A donor off centre in a square quantum well in a magnetic field

An electron between hard walls at z = 0 and 0.75 has H = ½(p + A)² − 1/r, with r measured from z = 0.1875 on the axis, and A = 2.5(−y, x), in effective atomic units. In the continuum, enclose E, the lowest level with L_z = −1, measured from (8/9)π² + 2.5.

Bounds are rounded outwards (lower ones down, upper ones up), with the costs Δ rounded down, and θ and the lowest K up. Percentages come from the printed bounds, and the one after “at most” is rounded up.

With ρ the distance in the plane, 1/r ≤ 1/ρ, and dropping the diamagnetic term gives the two-dimensional level n = 3/2, E ≥ −2/9 − 5, the last term being B(L_z − 1)/2.

Subband n is sin(nπz/0.75). The next six subbands, 2, 3, 4, 5, 6 and 7, cost 3, 8, 15, 24, 35 and 48 times (8/9)π² more than the lowest, or at least Δ = 26.3, 70.1, 131, 210, 307 and 421. Hydrogen's ground state and the diamagnetic inequality give ⟨1/r⟩ ≤ √(2⟨K⟩) for the whole kinetic energy K. The ratio of that bound to K's excess over the threshold falls as K grows. So in the higher subbands it is greatest at their lowest K, about 37.6, where it's √75.2/26.3 ≤ θ = 0.33. So 0.67Δ is left after the attraction. Let V(ρ) be the elements of 1/r from the lowest subband, with V₁ the diagonal one. Keeping that subband alone, the planar well of depth V₁ bounds E from above. Completing a square with each higher subband's remaining cost gives the deeper well W = V₁ + ΣV²/(0.67Δ), which bounds it from below. The table shows three of the V. Its W sums five, unrounded, and charges the rest of the variance to the sixth Δ.
ρ | 1/ρ | V₁ | V to 2 | V to 3 | V to 4 | variance of 1/r | W | 3.15/ρ − 4.66 + 3.125ρ²
0.03 | 33.3 | 8.52 | 6.0 | 2.3 | −0.87 | 60 | 10.8 | 100
0.05 | 20.0 | 7.17 | 4.3 | 1.2 | −0.72 | 25 | 8.29 | 58.3
0.08 | 12.5 | 5.94 | 2.9 | 0.51 | −0.53 | 9.8 | 6.43 | 34.7
0.1 | 10.0 | 5.36 | 2.3 | 0.27 | −0.42 | 5.9 | 5.67 | 26.9
0.2 | 5.00 | 3.65 | 0.91 | −0.077 | −0.13 | 0.86 | 3.70 | 11.2
0.3 | 3.33 | 2.76 | 0.44 | −0.086 | −0.041 | 0.20 | 2.77 | 6.12
0.5 | 2.00 | 1.83 | 0.14 | −0.044 | −0.0029 | 0.022 | 1.84 | 2.42
0.8 | 1.25 | 1.20 | 0.042 | −0.016 | 0.0013 | 0.0020 | 1.20 | 1.28
1 | 1.00 | 0.975 | 0.023 | −0.0088 | 0.0010 | 6.0e-4 | 0.975 | 1.62
2 | 0.500 | 0.497 | 0.0031 | −0.0013 | 2.2e-4 | 1.1e-5 | 0.497 | 9.42
The last column is proved to exceed W, so E ≥ −5 + 4.66 − 3.15²/(2·1.5²) ≥ −2.55. The mean squared separation along z is 0.5625·(7/48 − 0.5/π²) ≈ 0.0535, so far out V₁ ≈ 1/ρ − 0.0268/ρ³.

Fine staircases put V₁'s level between −1.34680 and −1.34622, so E ≤ −1.34622. All the V² add up to the variance of 1/r in the lowest subband, so W's sum can stop after a few terms, with the remainder charged to the next Δ:
terms | next Δ | lower | gap/binding | seconds
0 | 26.3 | −1.34906 | 0.21% | 0.4
1 | 70.1 | −1.34894 | 0.20% | 0.4
2 | 131 | −1.34892 | 0.20% | 0.4
3 | 210 | −1.34892 | 0.20% | 0.4
5 | 421 | −1.34892 | 0.20% | 0.4
So one subband misses at most 0.21% of the binding energy, which is taken at the upper bound. The staircases' own error is 21% of the last gap.

The one-subband state has ⟨ρ⟩ ≈ 0.788 and ⟨V₁⟩ ≈ 1.39, and ⟨V²⟩/Δ is 0.036/26.3 ≈ 0.0014 for 2, 0.0013/70.1 ≈ 1.9e-5 for 3, 6.4e-4/131 ≈ 4.9e-6 for 4, 7.7e-4/210 ≈ 3.7e-6 for 5 and 3.0e-4/307 ≈ 9.8e-7 for 6 (uncertified).

Scaling the whole geometry, with each E measured from its own subband:
width | θ | lower | upper | gap/binding
0.225 | 0.097 | −1.453194 | −1.452579 | 0.042%
0.45 | 0.2 | −1.412674 | −1.411774 | 0.064%
0.6 | 0.27 | −1.38122 | −1.37971 | 0.11%
0.75 | 0.33 | −1.34892 | −1.34622 | 0.20%
0.9 | 0.41 | −1.31737 | −1.31247 | 0.37%